O(3) quantum rotors on the stacked honeycomb lattice

Each site of the infinite stacked honeycomb lattice (honeycomb layers directly above one another) has a unit vector n with 3 components, whose squared angular momentum L² has levels l(l + 1). A site has 3 in-plane bonds and 2 interlayer bonds.
H = ½ Σ L_i² − 2 Σ_in-plane n_i·n_j − ½ Σ_interlayer n_i·n_j.
Bound the ground-state energy per site, e.

Bounds are rounded outwards (lower ones down, upper ones up). Gaps come from the printed bounds.

Write the coupling as −(7/2)n·γn, where the matrix γ has 2/7 on in-plane bonds and 1/14 on interlayer bonds. Then −1 ≤ γ ≤ 1, and dropping L² gives e ≥ −7/2. Next give each bond the share |γ_ij| of its ends' kinetic energy. Its ground state is rotation invariant, and there it is |γ_ij| times the pendulum L² − 7 cos θ, with cos θ = n_i·n_j, which is tridiagonal on the zonal harmonics C_l, since cos θ C_l = ((l + 1)C_(l+1) + l C_(l−1))/(2l + 1). Its off-diagonal entries are negative, so putting any positive numbers in place of the C_l bounds it by the least ratio of a row's value to its C_l. Successive ratios C_l/C_(l−1) = 0.54, 0.313, 0.198, 0.157, 1, 1, … give at least −3.787. The shares add up to ½ per site, so e ≥ −1.894.

Completing a square gives L_i² ≥ div F_i − F_i² for any tangent field F_i. For a matrix B = b(γ), let F_i be the part of (Bn)_i tangent to the sphere, and s = n_i·(Bn)_i. Then L_i² ≥ 2(B_ii − s) + s² − (Bn)_i², and s² − 2s ≥ −1. What is left of H is a quadratic form in unit vectors, which its extreme eigenvalue bounds, so
e ≥ tr b − 1/2 − ½ max(b² + 7γ),
with the trace taken per site and the maximum over −1 ≤ γ ≤ 1. Closed walks, with steps u = 2/7 and v = 1/14, give tr γ² = 3u² + 2v² = 25/98, tr γ⁴ = 15u⁴ + 36u²v² + 6v⁴ ≈ 0.115 and tr γ⁶ = 93u⁶ + 450u⁴v² + 270u²v⁴ + 20v⁶ ≈ 0.0665, while tr γ = tr γ³ = tr γ⁵ = 0.
b = 2.17 − 1.61γ has tr b = 2.17 and b² + 7γ = 4.7089 + 0.0126γ + 2.5921γ² ≤ 7.314, so e ≥ −1.987.
b = 2.63 − 1.56γ − 0.79γ² has tr b ≈ 2.42847 and b² + 7γ = 6.9169 − 1.2056γ − 1.7218γ² + 2.4648γ³ + 0.6241γ⁴ ≤ 7.079, so e ≥ −1.612.
b = 2.65 − 1.32γ − 0.7γ² − 0.47γ³ has tr b ≈ 2.47143 and b² + 7γ = 7.0225 + 0.004γ − 1.9676γ² − 0.643γ³ + 1.7308γ⁴ + 0.658γ⁵ + 0.2209γ⁶ ≤ 7.026, so e ≥ −1.542.
The spherical model's b = √(7 − 7γ) has tr b ≥ 2.5418 by Gauss quadrature, so e ≥ −1.459, which is the spin-wave energy less 1/2.

From above, independent rotors with |ψ|² = exp(κ cos θ) have ⟨cos θ⟩ = m(κ) = coth κ − 1/κ and energy ¼κm − (7/2)m². At κ = 4.7, m = 0.7874 and e ≤ −1.244. The bound from a Jastrow state, |ψ|² = exp(−0.52 × potential energy), is only −0.480.

The table collects the lower bounds, by the degree of b. Gaps to −1.244 are relative to the best trial state's |e|, 1.244.
method | e ≥ | gap | seconds
single bonds | −1.894 | 52% | –
degree 1 | −1.987 | 60% | 0.005
degree 2 | −1.612 | 30% | 0.01
degree 3 | −1.542 | 24% | 0.009
degree 5 | −1.478 | 19% | 0.01
degree 8 | −1.463 | 18% | 0.07
square root | −1.459 | 17% | 0.1
So −1.459 ≤ e ≤ −1.244. Second-order perturbation theory gives −(3/2 × 4 + 1/4)/6 ≈ −1.042, above a trial state. Spin waves give −7/2 + 2.542 ≈ −0.96, above a trial state.

With the coupling scaled, and the better lower bound's gap relative to the size of the upper bound:
factor | e ≥ (bonds) | e ≥ (square root) | e ≤ | state | gap
1/8 | −0.0614 | −0.0245 | −0.0155 | Jastrow | 58%
1/4 | −0.222 | −0.105 | −0.055 | Jastrow | 91%
1/2 | −0.697 | −0.453 | −0.285 | product | 59%
2 | −4.613 | −3.906 | −3.642 | product | 7.2%
4 | −10.52 | −9.42 | −9.09 | product | 3.6%
16 | −48.79 | −46.34 | −45.79 | product | 1.2%